Stability against breakup of t t π⁻ π⁻

Four point charges move in continuous three-dimensional space, with H = Σ pᵢ²/2mᵢ + Σᵢ<ⱼ qᵢqⱼ/rᵢⱼ and ħ = 1. Particles 1 to 4 are t, t, π⁻, π⁻, with charges +1, +1, −1, −1 and masses 26.58, 26.58, 1.321, 1.321 in muon masses, so that energies are in muonic hartree. Only Coulomb forces act, and nothing decays. E is the bottom of the spectrum, at zero total momentum, with identical particles symmetric in space. Labels such as 13 name groups of particles. Is there a bound state, and by how much?

All bounds are rounded outwards (lower ones down, upper ones up), with T and the required −V rounded up. Percentages come from the printed numbers and, except the first trial function's, are rounded down.

By the HVZ theorem the continuum starts at the lowest breakup into two fragments. A trial energy proves binding only against lower bounds on those. A fragment with no attraction counts as 0, and a pair with attraction −g/r and ν = 1/mᵢ + 1/mⱼ has −g²/(2ν). Triples are bounded below by a verified local energy (Barta) or by their pairs. Upper bounds come from Gaussians or from their own breakups. Rounded outwards:
13 (t π⁻), 14, 23, 24: g = 1, ν = 1/26.58 + 1/1.321, energy [−0.62923, −0.62922]
123 (t t π⁻), 124: [−0.71018, −0.70839], at least 12% below its pair 13
134 (t π⁻ π⁻), 234: [−0.66561, −0.66235], at least 5.2% below its pair 13

The breakups, up to symmetry, are:
fragments | their charges | energy
13 + 24 | 0, 0 | [−1.25846, −1.25844]
123 + 4 | +1, −1 | [−0.71018, −0.70839]
134 + 2 | −1, +1 | [−0.66561, −0.66235]
12 + 34 | +2, −2 | 0
The lowest is 13 + 24.

A first trial function is exp(−Σ aᵢⱼrᵢⱼ²), with a₁₃ = a₁₄ = a₂₃ = a₂₄ = 0.19 and the rest zero. Its kinetic energy is (3/2)Σaν ≈ (3/2)(4 × 0.19 × 0.7946) ≈ 0.906. Each ⟨1/r⟩ is √(8/(πΩ)), where Ω is the pair's resistance in a network of conductances aᵢⱼ: Ω₁₂ = 5.263, Ω₁₃ = Ω₁₄ = Ω₂₃ = Ω₂₄ = 3.947, Ω₃₄ = 5.263. The potential energy is 0.6956 − 4 × 0.8032 + 0.6956 ≈ −1.822. The total, about −0.916, is 27% short of −1.25846.

Sums of such Gaussians, symmetrized and with every aᵢⱼ locally optimized as a random search adds terms, under a growing cap on their widths, give in ball arithmetic the upper bounds U. Margins are relative, and rounded down.
Gaussians | U | margin below −1.25846 | seconds
1 | −1.187 | −5.68% | 0.03
3 | −1.332 | 5.84% | 0.1
8 | −1.372 | 9.02% | 0.4
20 | −1.38113 | 9.74% | 1.3
60 | −1.38247 | 9.85% | 3.2
200 | −1.38252 | 9.85% | 17

U first passes −1.25846 with three Gaussians. The system is bound, by at least 0.124. A separate comparison with the clamped-nuclei curve of H₂ gives E ≥ −1.4395, so the binding energy is at most 0.182.

In the last trial state (⟨1/r⟩ is rounded so as to raise the energy, and ⟨r⟩ is uncertified):
pairs | qᵢqⱼ | ⟨1/r⟩ | ⟨r⟩ | ⟨r⟩ of the pair alone
12 | +1 | 0.75579 | 1.48 | –
13, 14, 23, 24 | −1 | 1.0450 | 1.41 | 1.19
34 | +1 | 0.65934 | 1.95 | –
Its potential energy is thus V ≤ −2.7648, and its kinetic energy is found to be T ≤ 1.3441/m₁ + 1.3441/m₂ + 0.84637/m₃ + 0.84637/m₄. For other masses the same state, best dilated, gives E ≤ −V²/(4T). That proves binding if it's below each breakup whose fragments don't have opposite charges, since a 1/r tail binds any that do. For example:
change | T | E ≤ | those breakups ≥ | verdict
m₁ × 0.8 | 1.3952 | −1.3697 | −1.2511 (13 + 24) | bound
m₁ × 1.25 | 1.3725 | −1.3923 | −1.2645 (13 + 24) | bound
m₃ × 0.8 | 1.5428 | −1.2386 | −1.1375 (13 + 24) | bound
m₃ × 1.25 | 1.2545 | −1.5233 | −1.4066 (13 + 24) | bound
m₁ and m₂ × 0.8 | 1.4079 | −1.3573 | −1.2438 (13 + 24) | bound
m₁ and m₂ × 1.25 | 1.3624 | −1.4026 | −1.2705 (13 + 24) | bound
m₃ and m₄ × 0.8 | 1.7029 | −1.1222 | −1.0164 (13 + 24) | bound
m₃ and m₄ × 1.25 | 1.1263 | −1.6967 | −1.5547 (13 + 24) | bound
At the original masses it's enough that −V ≥ 2.6382 > √(4 × 1.3826 × 1.25846). The repulsions add up to at most 1.416 and can only raise thresholds, so they could all be 8.9% stronger.

Suppose that only one level of the trial state's symmetry lay below ρ = −1.25846, which isn't proved. With the state's variance of 0.0134 and ρ − U ≥ 0.124, Temple's inequality would give E ≥ −1.3825298 − 0.0134/0.124 ≥ −1.491, no better than −1.4395. A further calculation, which weights the residual by the inverse kinetic energy (Lehmann and Goerisch), would give −1.3825562. Without the hypothesis, this shows only that some level lies between that value and ρ.